Casimir inequalities for the spin-(1, ½, ½, ½, 1) Heisenberg Lieb ladder

Each cell n ∈ ℤ has spins aₙ, bₙ, cₙ, dₙ and fₙ of lengths 1, ½, ½, ½ and 1 (ħ = 1), and

H = Σₙ [−aₙ·dₙ − dₙ·aₙ₊₁ − cₙ·fₙ − fₙ·cₙ₊₁ + aₙ·bₙ + bₙ·cₙ].

Bound the ground-state energy per cell, e, in exact rationals by adding angular momenta.

Bounds and percentage ranges are rounded outwards (lower ends down, upper ends up). The gap and percentages come from the printed bounds.

Averaged over n, let x = ⟨aₙ·dₙ + dₙ·aₙ₊₁⟩/2, y = ⟨cₙ·fₙ + fₙ·cₙ₊₁⟩/2, z = ⟨aₙ·bₙ⟩ and u = ⟨bₙ·cₙ⟩, so that e = −2x − 2y + z + u. A block here is two groups of spins, with one coupling inside each and one between them. The pairs in a group of total length A add up to [A(A + 1) − Σs(s + 1)]/2, and groups of lengths A ≥ B have a scalar product in [−B(A + 1), AB]. A block's lowest level, averaged over its images under the lattice's symmetries, is a linear inequality on the means, and a linear program combines these.

Single bonds give x ≤ 1/2, y ≤ 1/2, z ≥ −1 and u ≥ −3/4, so e ≥ −1 − 1 − 1 − 3/4 = −15/4 = −3.75.

Blocks of three spins:
- b₁·(a₁ + c₁) ≥ −½×(3/2 + 1), so z + u ≥ −5/4 (the last optimum had −7/4).
Then e = −2x − 2y + (z + u) ≥ −1 − 1 − 5/4 = −13/4 = −3.25. An optimal point is x = 1/2, y = 1/2, z = −1, u = −1/4. Such blocks of four, five or six gain nothing in x, y, z and u alone.

All two-group blocks of up to six among seven consecutive spins (ordered a₁, b₁, c₁, d₁, f₁, a₂, …), with 21 unknowns, stay at −13/4.

From above, take products of blocks in which two groups at full length are coupled to their least total spin. The projection theorem gives the moments, and a bond between blocks has their product. Periods of 1 and 2 cells were searched.
- Single spins, repeated every cell: point a₁, c₁, d₁, f₁ up and b₁ down. Then x = 1/2, y = 1/2, z = −1/2 and u = −1/4, so e ≤ −11/4 = −2.75.
- Pairs: nothing lower was found.
- Up to five spins, repeated every cell: couple a₁ + c₁ + d₁ (spin 2) with b₁ to total spin 3/2, pointing up, so that, for example, ⟨a₁·b₁⟩ = −3/4, ⟨b₁·c₁⟩ = −3/8, ⟨aᶻ₁⟩ = 9/10, ⟨cᶻ₁⟩ = 9/20 and ⟨bᶻ₁⟩ = −3/10; point f₁ up. Then x = (81/200 + 1/2)/2 = 181/400, y = 9/20, z = −3/4 and u = −3/8, so e ≤ −293/100 = −2.93.

Numerically, locally translation-invariant density matrices on 9 spins certify e ≥ −3.0839 (2 s for the best cluster tried), and a matrix-product state of bond dimension 32 certifies e ≤ −3.0789 (0.7 s). The gap between the rational bounds −13/4 and −293/100 is 0.320, about 10% of |e| ≈ 3.0789. By the numerical bounds, the rational lower bound's own error is 51 to 54% of that gap.

The matrix-product state has x = 0.471, y = 0.483, z = −0.833 and u = −0.338 (uncertified). Its excess over −13/4 is the sum of each inequality's slack times its multiplier:

inequality | slack | multiplier | product
x ≤ 1/2 | 0.029 | 2 | 0.058
y ≤ 1/2 | 0.017 | 2 | 0.034
z + u ≥ −5/4 | 0.079 | 1 | 0.079

These products, from the rounded means, add up to 0.171.